The one-dimensional soft-Coulomb model of [Li–H–H]⁺

Four electrons on a continuous line repel by w(r) = 1/√(r² + 1), in atomic units. Fixed nuclei of charges 3, 1 and 1 at x = −2.75, 1.25 and 2.75 attract each with v(x) = −3/√((x + 2.75)² + 1) − 1/√((x − 1.25)² + 1) − 1/√((x − 2.75)² + 1). E is the lowest singlet, and E′ the lowest triplet. Nuclear repulsion is not included.

Bounds, including those on v, orbital energies and Onsager's cost, are rounded outwards (lower ones down, upper ones up). Gaps and the percentage recovered come from the printed numbers.

Cutting the line at ±14 with Neumann conditions can only lower E, and v ≥ −0.391 outside. With one, two, three or four electrons out there, their repulsion dropped and the rest bounded as below, the energy is at least −6.310 − 0.391 = −6.701, −4.783 − 2 × 0.391 = −5.565, −2.773 − 3 × 0.391 = −3.946 or −4 × 0.391 = −1.564. So a lower bound for |x| < 14 holds on the whole line, up to −6.701.

At the nuclei, v(−2.75) = −3 − 1/√17 − 1/√31.25 = −3.421, v(1.25) = −3/√17 − 1 − 1/√3.25 = −2.282 and v(2.75) = −3/√31.25 − 1/√3.25 − 1 = −2.091. Inside the cuts, orbitals 1 to 6 have energies of at least −2.773, −2.048, −1.817, −1.461, −1.148, −0.883. Dropping w gives E ≥ −2 × 2.773 − 2 × 2.048 = −9.642.

Onsager: w is positive definite, so the four electrons with countercharges 1.9, 1 and 0.6 at −2.75, 1.25 and 2.75 have energy ≥ 0, self-terms included. In place of their repulsion, v becomes −1.1/√((x + 2.75)² + 1) − 0.4/√((x − 2.75)² + 1), at a cost of ½(4 + 1.9² + 1² + 0.6²)w(0) + 0.6w(1.5) + 1.9w(4) + 1.14w(5.5) ≤ 5.483. The new levels inside the cuts give E ≥ −2 × 0.824 − 2 × 0.461 − 5.483 = −8.053, recovering 65% of w's effect (about 2.46).

A preliminary trial state gives E ≤ −7.18. Bazley's inequality w ≥ P[P(w + c)⁻¹P]⁻¹P − c holds for any projection P and shift c > 0. If P keeps the orbital products with energy under the cutoff −7.18 + 6c, all others stay at or above −7.18, and a finite matrix gives the bound. Projected singly, the pairs in the orbitals (1,1,2,2), even or odd under exchange, would trade means for harmonic means:
pair | number | ⟨w⟩ | 1/⟨1/(w + 0.02)⟩ − 0.02
(1,1) even | 1 | 0.787 | 0.732
(1,2) odd | 3 | 0.327 − 0.019 ≈ 0.308 | 0.266
(1,2) even | 1 | 0.327 + 0.019 ≈ 0.346 | 0.277
(2,2) even | 1 | 0.608 | 0.477
First order is about −9.642 + 0.787 + 3 × 0.308 + 0.346 + 0.608 ≈ −6.977. The cutoff −7.06 keeps 86 singlets and gives −7.204. The best trial state's main configurations in the first eight orbitals have these uncertified weights.
orbitals | energy | in that matrix's lowest state | in the best trial state
(1,1,2,2) | −2 × 2.773 − 2 × 2.048 = −9.642 | 0.7204 | 0.7169
(1,1,2,3) | −2 × 2.773 − 2.048 − 1.817 = −9.411 | 0.1627 | 0.1616
(1,1,2,4) | −2 × 2.773 − 2.048 − 1.461 = −9.055 | 0.0647 | 0.0639
(1,1,2,5) | −2 × 2.773 − 2.048 − 1.148 = −8.742 | 0.0132 | 0.0134
(1,2,2,3) | −2.773 − 2 × 2.048 − 1.817 = −8.686 | 0.0121 | 0.0114
(1,1,2,6) | −2 × 2.773 − 2.048 − 0.883 = −8.477 | 0.0074 | 0.0078
(1,2,2,4) | −2.773 − 2 × 2.048 − 1.461 = −8.330 | 0.0032 | 0.0039
all others | – | 0.0163 | 0.0211

Rayleigh–Ritz with walls at ±14 gives upper bounds, and gaps are relative to w's effect, 2.46.
c | cutoff | Neumann states | lower | upper | gap | time
0.02 | −7.06 | 86 | −7.204 | −7.181 | 0.93% | 80 ms
0.15 | −6.28 | 225 | −7.1929 | −7.1832 | 0.39% | 0.14 s
0.3 | −5.38 | 590 | −7.1886 | −7.1842 | 0.18% | 0.32 s
So −7.1886 ≤ E ≤ −7.1842. The trial state has ⟨Σw⟩ ≈ 2.31 and largest natural occupations 1.992, 1.949, 0.047, 0.008, with 2.043, 1.073 and 0.884 electrons nearest to x = −2.75, 1.25 and 2.75.

The same method encloses the other state.
state | bound without w (inside the cuts) | main orbitals and weight | lower | upper | minus E
lowest triplet | −9.411 | (1,1,2,3), 58% | −6.9495 | −6.9448 | [0.2347, 0.2438]

Moving the three nuclei gives:
spacings | nuclear repulsion | that plus E | E′ − E
3, 0.5 | w(0.5) + 3w(3) + 3w(3.5) = 2.6673 | [−5.2199, −5.2153] | [0.3867, 0.3995]
3.5, 1 | w(1) + 3w(3.5) + 3w(4.5) = 2.1821 | [−5.3315, −5.3270] | [0.3112, 0.3237]
4, 1.5 | w(1.5) + 3w(4) + 3w(5.5) = 1.81896 | [−5.3697, −5.3652] | [0.2347, 0.2438]
4.5, 2 | w(2) + 3w(4.5) + 3w(6.5) = 1.5542 | [−5.3603, −5.3529] | [0.1611, 0.1764]
5.5, 3 | w(3) + 3w(5.5) + 3w(8.5) = 1.2034 | [−5.2986, −5.2909] | [0.0592, 0.0749]
So along this path the total has a local minimum between (3.5, 1) and (4.5, 2).